The 5dπ level of FH⁹⁺ at R = 0.8 bohr

An electron in ℝ³ has H = −½Δ − 9/r_A − 1/r_B in atomic units, with A and B fixed 0.8 apart. In ξ = (r_A+r_B)/0.8 and η = (r_B−r_A)/0.8, 5dπ has axial angular momentum m = 1, 2 nodes in ξ and one node in η. We enclose the 5dπ eigenvalue E.

Bounds are rounded outwards (lower ones down, upper ones up). Gaps and percentages come from the printed numbers, unless stated otherwise.

At R = 0 the level is the 5d state of charge 10, at −2. 4pπ and 5dπ never cross, so at large R they end at −81/32 (n = 4 on A) and −81/50 (n = 5 on A), 5dπ with parabolic numbers n₁ = 2, n₂ = 1.

With E = −(25/8)p², 2r_Ar_B(H−E) splits into
X = −∂(ξ²−1)∂ + 1/(ξ²−1) + p²(ξ²−1) − 8ξ on ξ > 1 and Y = −∂(1−η²)∂ + 1/(1−η²) + p²(1−η²) − 6.4η on |η| < 1.
Let α be X's third eigenvalue, and β Y's second. Both grow with p, and they cancel at the p of 5dπ. So any p and λ with α ≥ λ ≥ −β prove E ≥ −(25/8)p², and the reverse inequalities prove the reverse.

For a lower bound take p = 0.85 and λ = −6, and put ν = 8/2p = 80/17 and x = 1.7(ξ−1). Expand in Laguerre functions, f = √x e^(−x/2) Σ cₖLₖ⁽¹⁾(x), whose squared norms go as the binomials C(k+1,1). X is the diagonal 3.4(k+1) − ν(ν−1) − 8, plus D†D with D = x d/dx + x/2 − 63/17, minus 0.85/(x+3.4). D†D is a sum of squares that link neighbouring k. The last term is −1/4 plus more squares, since f²x/(x+3.4) is the minimum of (f−d)² + xd²/3.4 over a second series d with coefficients dₖ. Dropping the squares that reach k ≥ 5 can only lower X + 6. It leaves a diagonal tail ≥ 0.710 and this form, exact in the proof and rounded here:
−16.29c₀² − 25.78c₁² − 28.47c₂² − 24.36c₃² − 13.45c₄² + (3.206c₀ + 2c₁)² + 2(2.206c₁ + 3c₂)² + 3(1.206c₂ + 4c₃)² + 4(0.2059c₃ + 5c₄)² + 0.25(c₀ − d₀)² + 0.5(c₁ − d₁)² + 0.75(c₂ − d₂)² + (c₃ − d₃)² + 1.25(c₄ − d₄)² + 0.1471(d₀ − d₁)² + 0.4412(d₁ − d₂)² + 0.8824(d₂ − d₃)² + 1.471(d₃ − d₄)².
Gaussian elimination, here and below on the exact form, gives the pivots 0.397 (d₀), −5.92 (c₀), 1.04 (d₁), −4.95 (c₁), 1.90 (d₂), 29.0 (c₂), 2.93 (d₃), 17.4 (c₃), 1.98 (d₄), 86.1 (c₄). Each negative one counts an eigenvalue under λ, and with 2 negative pivots, α ≥ −6.

On series Σ (2l+1)uₗPₗ⁽¹⁾(η) of associated Legendre functions, Y − 6 has the form Σ C(l+1,2)[(2l+1)(l²+l−12.4)uₗ² + 6.4(l+2)(uₗ−uₗ₊₁)² + 0.7225(l+2)(l+3)(uₗ−uₗ₊₂)²/(2l+3)]. Dropping the squares that reach l ≥ 6 leaves a tail ≥ 29.6 and this symmetric 5×5 band matrix:
l | diagonal | to l+1 | to l+2 | pivot
1 | −10.27 | −19.2 | −1.734 | −10.3
2 | 6.193 | −76.8 | −6.193 | 42.1
3 | 268.2 | −192 | −14.45 | 140
4 | 1266 | −384 | – | 971
5 | 3302 | – | – | 3132
With one negative pivot, β ≥ 6 and E ≥ −(25/8)(0.85)² ≥ −2.26.

For an upper bound keep every square, but set the coefficients with k ≥ 5 or l ≥ 6 to zero, which can only raise α and β. At p = 0.795, λ = −6.6 and ν = 800/159, X + 6.6 gives
−18.75c₀² − 31.15c₁² − 37.18c₂² − 36.86c₃² − 30.17c₄² + (3.531c₀ + 2c₁)² + 2(2.531c₁ + 3c₂)² + 3(1.531c₂ + 4c₃)² + 4(0.5314c₃ + 5c₄)² + 5(−0.4686c₄)² + 0.25(c₀ − d₀)² + 0.5(c₁ − d₁)² + 0.75(c₂ − d₂)² + (c₃ − d₃)² + 1.25(c₄ − d₄)² + 0.1572(d₀ − d₁)² + 0.4717(d₁ − d₂)² + 0.9434(d₂ − d₃)² + 1.572(d₃ − d₄)² + 2.358d₄²,
with pivots 0.407 (d₀), −6.19 (c₀), 1.07 (d₁), −6.12 (c₁), 1.97 (d₂), 25.3 (c₂), 3.05 (d₃), −0.158 (c₃), 4.80 (d₄), 712 (c₄), so α < −6.6. Y − 6.6 gives Σ C(l+1,2)[(2l+1)(l²+l−13)uₗ² + 6.4(l+2)(uₗ−uₗ₊₁)² + 0.632025(l+2)(l+3)(uₗ−uₗ₊₂)²/(2l+3)]:
l | diagonal | to l+1 | to l+2 | pivot
1 | −12.28 | −19.2 | −1.517 | −12.3
2 | −3.583 | −76.8 | −5.417 | 26.4
3 | 241.0 | −192 | −12.64 | 31.5
4 | 1236 | −384 | – | −127
5 | 3914 | – | – | 5621
With 2 negative pivots, β < 6.6 and E < −1.97.

Keeping N Laguerre and L Legendre terms, and tuning p, gives these bounds on E. The spreads are the distances between the two bounds on α, and on β, at the true p.
N | L | α spread | β spread | lower | upper | gap/(−E) | time
0 | 0 | – | – | −5.10 | none | – | 7 ms
4 | 3 | 6 | 2 | −2.56 | −1.95 | 31% | 10 ms
5 | 5 | 3 | 0.005 | −2.17 | −1.99 | 9.0% | 10 ms
6 | 5 | 0.0001 | 0.005 | −1.99318 | −1.99249 | 0.035% | 9 ms
6 | 7 | 0.0001 | 1×10⁻⁶ | −1.992533 | −1.992514 | 0.00095% | 8 ms
8 | 7 | 3×10⁻⁶ | 1×10⁻⁶ | −1.99253035 | −1.99252977 | 2.9×10⁻⁵% | 9 ms
10 | 9 | 2×10⁻⁷ | 5×10⁻¹¹ | −1.992530103 | −1.992530081 | 1.1×10⁻⁶% | 10 ms
The first row, with no squares, solves 12p + 4/p − 16/p² = 8.65. With long cuts but one whole group of squares omitted, the bound is −3.34 without D†D (68% too low), −3.13 without 6.4(1−η) (57% too low), −2.053 without p²(1−η²) (3.0% too low) and −2.007 without the differences of the dₖ (0.73% too low).

Uncertified, the eigenfunctions of X and Y for 5dπ have ⟨ξ⟩ = 3.758, ⟨ξ²⟩ = 24.24, ⟨η⟩ = 0.009 and ⟨η²⟩ = 0.318. So ⟨1/r_A⟩ = (5/2)(3.758 + 0.009)/(24.24 − 0.318) = 0.394, ⟨1/r_B⟩ = (5/2)(3.758 − 0.009)/(24.24 − 0.318) = 0.392. Their unrounded values give ⟨−½Δ⟩ = 1.94 and, by the virial theorem, dE/dR = 0.064.

Changing the number of η nodes from 1, cuts that reach a gap of 0.01% before rounding give:
level | ξ, η nodes | p | N | L | E
4pπ | 2, 0 | 0.97 | 5 | 5 | [−2.9591, −2.9587]
5dπ | 2, 1 | 0.80 | 6 | 6 | [−1.9926, −1.9925]
6fπ | 2, 2 | 0.67 | 9 | 6 | [−1.4000, −1.3998]
7gπ | 2, 3 | 0.57 | 12 | 7 | [−1.0246, −1.0245]
8hπ | 2, 4 | 0.50 | 16 | 8 | [−0.78285, −0.78284]